Barta bounds for the 5gπ level of an electron and the charges 3 and −2 at R = 20

An electron in ℝ³ has H = −½Δ − 3/r_A + 2/r_B in atomic units, with A and B fixed 20 apart. With ξ = (r_A+r_B)/20 and η = (r_B−r_A)/20, 5gπ is ρe^(iφ)f(ξ)g(η), in cylindrical ρ and φ, where f has no node and g has 3 nodes. We enclose its energy E without any integral.

Bounds are rounded outwards (lower ones down, upper ones up). Gaps come from the printed bounds.

For E = −(1/200)p², 2r_Ar_B(H−E) acts on fg as the sum of
X = −(ξ²−1)∂² − 4ξ∂ + p²(ξ²−1) − 20ξ and Y = −(1−η²)∂² + 4η∂ + p²(1−η²) − 100η.
X's lowest eigenvalue α and Y's fourth β grow with p and cancel at 5gπ, so α + β ≥ 0 at some p proves E ≥ −(1/200)p². Barta's inequality, applied between the nodes, keeps them within the ranges of Xf/f and Yg/g for trial functions with the right numbers of nodes. These ratios have poles unless Xf and Yg vanish at the nodes.

From below, take p = 3.5, t = (ξ−1)/(ξ+1) in [0,1), and f = (ξ+1)^(0.858) e^(−3.5ξ). Then Xf/f has the term (7×2.858 − 20)ξ ≥ 0.006, and the rest is −7.722 − 1.594t, which runs from −7.722 at t = 0 to −9.316 at 1. Adding the ξ term's 0.006, α ≥ −9.32.
Put g = (η−0.479)(η−0.771)(η−0.934)exp(∫v dη) with v = ℓ + (η−0.479)(η−0.771)(η−0.934)(−0.364), where ℓ ≈ 7.377 − 0.980η − 0.183η² has the least degree that makes Yg vanish at 0.479, 0.771 and 0.934. Then Yg/g = 12.25 − 100η − 12.25η² − (1−η²)(54.755 − 21.884η + 10.456η² − 7.346η³ + 1.495η⁴ − 0.445η⁵ + 0.132η⁶) + 4η(7.503 − 1.540η + 0.612η² − 0.364η³) − (−54.194 − 37.280η + 5.619η² − 2.079η³ + 2.184η⁴), the last bracket coming from differentiating the factor (η−0.479)(η−0.771)(η−0.934). That is
11.689 − 10.824η + 20.271η² − 10.013η³ + 5.321η⁴ − 6.900η⁵ + 1.362η⁶ − 0.445η⁷ + 0.132η⁸,
whose turning and end values are 66.958 at η = −1, 10.000 at 0.34, 11.109 at 0.84 and 10.594 at 1. So β ≥ 9.99, α + β ≥ 0.67, and E ≥ −(1/200)(3.5)² ≥ −0.0613. Here and below, coefficients are shown rounded, but each step and value uses the exact ones.

From above, take p = 3, and f = (ξ+1)^(1.333) e^(−3ξ). Then Xf/f has the term (6×3.333 − 20)ξ ≤ −0.002, and the rest is −10.664 − 3.110t, which runs from −10.664 at t = 0 to −13.774 at 1. Adding the ξ term's −0.002, α ≤ −10.66.
Put g = (η−0.473)(η−0.768)(η−0.933)exp(∫v dη) with v = ℓ + (η−0.473)(η−0.768)(η−0.933)(−3.64), where ℓ ≈ 7.195 − 0.642η − 0.485η² has the least degree that makes Yg vanish at 0.473, 0.768 and 0.933. Then Yg/g = 9 − 100η − 9η² − (1−η²)(64.857 − 89.302η + 152.485η² − 153.164η³ + 100.170η⁴ − 54.081η⁵ + 13.250η⁶) + 4η(8.428 − 6.179η + 7.429η² − 3.64η³) − (−62.825 − 9.997η − 4.806η² − 28.746η³ + 21.84η⁴)
= 6.968 + 33.012η − 116.539η² + 122.324η³ + 15.915η⁴ − 99.083η⁵ + 86.921η⁶ − 54.081η⁷ + 13.250η⁸,
whose turning and end values are 4.343 at η = −1, −82.573 at −0.76, 9.891 at 0.21, 8.359 at 0.58, 9.422 at 0.89 and 8.685 at 1. So β ≤ 9.90, α + β ≤ −0.76, and E ≤ −(1/200)(3)² ≤ −0.0450.

At p = 3.5, β's floor 9.99 becomes −74.36 with the node 0.479 at 0.429, −2322.90 with the node 0.479 at 0.529, −13184.97 with the node 0.771 at 0.721, −51800.32 with the node 0.771 at 0.821, −129369.19 with the node 0.934 at 0.884, −363279.56 with the node 0.934 at 0.984 and 9.75 without the coefficient −0.364. Without (ξ+1)^(0.858), Xf/f would fall like −6ξ and give no bound.

Tuning p, the nodes and the polynomials in the two exponents, of the listed degrees in t and η, gives these bounds on E. It starts from a fit to the finite-difference results below. The slack is how far the floors lie under α and β at the true p.
degrees | lower | upper | gap/(−E) | slack under α, β | time
0, 3 | −0.0575 | −0.0372 | 39% | 2, 0.1 | 0.2 s
0, 4 | −0.0573 | −0.0483 | 17% | 2, 0.03 | 0.1 s
1, 5 | −0.05228 | −0.05141 | 1.7% | 0.003, 0.009 | 0.2 s
1, 6 | −0.05226 | −0.05191 | 0.67% | 0.003, 0.006 | 0.2 s
2, 7 | −0.052233 | −0.052177 | 0.11% | 0.0004, 0.002 | 0.2 s
3, 9 | −0.052230 | −0.052217 | 0.025% | 1×10⁻⁶, 0.0005 | 0.3 s
4, 11 | −0.0522295 | −0.0522269 | 0.0050% | <10⁻⁶, 0.0006 | 0.4 s

Finite differences, uncertified, give E ≈ −0.0522279 and α = −β ≈ −9.611, with g vanishing at η ≈ 0.475, 0.769 and 0.933.